Rydberg blockade on an 11-site patch of the square lattice, at detuning Δ = −1

11 atoms sit on a square grid of spacing 1 (dots are empty):
  .  1  .  .
  .  2  3  .
  4  5  6  .
  .  7  8  9
  . 10 11  .
A radius of 1.2 blockades 13 pairs: 1–2, 2–3, 2–5, 3–6, 4–5, 5–6, 5–7, 6–8, 7–8, 7–10, 8–9, 8–11, 10–11. No such pair may be doubly excited. In units of half the Rabi frequency, H = −Σ σˣᵢ − Δk on the allowed configurations, where k counts excited atoms and Δ = −1. Bound the lowest energy E₀.

Bounds, including those on Hψ/ψ, ⟨k⟩ and the cliques' levels, are rounded outwards (lower ones down, upper ones up). Widths come from the printed bounds.

Keeping the blockade only inside the cliques {1,2}, {3,6}, {4,5}, {7}, {8,9}, {10,11} enlarges the space, which can only lower the energy. Each clique is then a superatom whose drive grows as √size, with lowest level −(−1 + √(1 + 4×2))/2 = −1 and −(−1 + √(1 + 4×1))/2 > −0.619, so E₀ ≥ −5×1 − 0.619 = −5.619.

Off-diagonal elements are ≤ 0, so E₀ ≥ min Hψ/ψ for any ψ > 0 (Barta). The N(k) configurations with k excitations leave at most F(k) atoms free to be excited. Take ψ = 0.52ᵏ. Then Hψ/ψ (last column) is lowest for an excited set that leaves the most free:
k | N | such a set | its free atoms | F | −k/0.52 + k − 0.52F ≥
0 | 1 | {} | {1…11} | 11 | −5.72
1 | 11 | {1} | {3…11} | 9 | −5.61
2 | 42 | {1,3} | {4,5,7…11} | 7 | −5.49
3 | 72 | {1,3,4} | {7…11} | 5 | −5.37
4 | 60 | {4,7,9,11} | {1,2,3,6} | 4 | −5.78
5 | 23 | {1,4,7,9,11} | {3,6} | 2 | −5.66
6 | 3 | {1,3,4,7,9,11} | {} | 0 | −5.54
So this ψ gives E₀ ≥ −5.78. From above, ψ = 0.45ᵏ weights the rows by N×0.2025ᵏ ≈ 1, 2.23, 1.72, 0.598, 0.101, 0.00783, 0.000207. The unrounded weights give ⟨k⟩ ≥ 1.398, so E₀ ≤ −(−1 + 2/0.45)⟨k⟩ ≤ −4.81.

Now let ψ be any function of k. Barta gives E₀ ≥ −5.55 if every ratio r(k) = ψ(k+1)/ψ(k) has F(k)r(k) ≤ 5.55 + k − k/r(k−1). Rounding each down:
  r(0) = 5.55/11 → 0.504
  r(1) = (5.55 + 1 − 1/0.504)/9 → 0.507
  r(2) = (5.55 + 2 − 2/0.507)/7 → 0.515
  r(3) = (5.55 + 3 − 3/0.515)/5 → 0.544
  r(4) = (5.55 + 4 − 4/0.544)/4 → 0.549
  r(5) = (5.55 + 5 − 5/0.549)/2 → 0.721
and finally 5.55 + 6 − 6/0.721 ≈ 3.2 ≥ 0. This is a tridiagonal eigenproblem with squared off-diagonals (k+1)F(k) = 11, 18, 21, 20, 20, 12. Rayleigh's upper bound replaces F(k) by its mean (k+1)N(k+1)/N(k), giving 11, 2²×42/11 ≈ 15.3, 3²×72/42 ≈ 15.4, 4²×60/72 ≈ 13.3, 5²×23/60 ≈ 9.58, 6²×3/23 ≈ 4.70.

Or each excited atom brings its own factor:
atoms | neighbours | factor | true occupation ≈
1 | 1: {2} | 0.5 | 0.21
4 | 4: {5} | 0.53 | 0.22
9 | 9: {8} | 0.53 | 0.23
3 | 3: {2,6} | 0.5 | 0.14
10 | 10: {7,11} | 0.46 | 0.12
11 | 11: {8,10} | 0.53 | 0.16
2 | 2: {1,3,5} | 0.5 | 0.09
6 | 6: {3,5,8} | 0.5 | 0.13
7 | 7: {5,8,10} | 0.53 | 0.14
5 | 5: {2,4,6,7} | 0.46 | 0.06
8 | 8: {6,7,9,11} | 0.46 | 0.05
Of the 212 configurations, none is worse than the first of these three:
  {4,7,9,11} excited, {1,2,3,6} free: 4 − 4/0.53 − 4×0.5 ≥ −5.548
  {4,6,7,9,11} excited, {1,2} free: 5 − 4/0.53 − 1/0.5 − 2×0.5 ≥ −5.548
  {2,4,6,7,9,11} excited, none free: 6 − 2/0.5 − 4/0.53 ≥ −5.548
So E₀ ≥ −5.548, against −5.78 with one factor.

Barta's and Rayleigh's bounds, each optimized separately, with parameters counted after symmetry and widths relative to the 4.9049 that driving provably gains:
  ψ(k), from the two tridiagonal eigenvalues (6 parameters): [−5.5407, −4.8266], 15%
  a factor per excited atom (11 parameters): [−5.5120, −4.8957], 13%
  × a function of k (16 parameters): [−5.2119, −4.8975], 6.4%
  × a factor per free atom (24 parameters): [−4.9532, −4.9046], 0.99%
  × pair factors at distance 2 in the blockade graph (39 parameters, 0.1 s): [−4.9319, −4.9047], 0.55%
  eigenvector (all 212 configurations): [−4.9050, −4.9049]

Eigenvectors also give E₀ ≥ −4.5389 at Δ = −1.25 and −5.3208 at −0.75. By concavity in Δ, the ground state's ⟨k⟩ lies between 4(4.9049 − 4.5389) = 1.464 and 4(5.3208 − 4.9049) = 1.6636.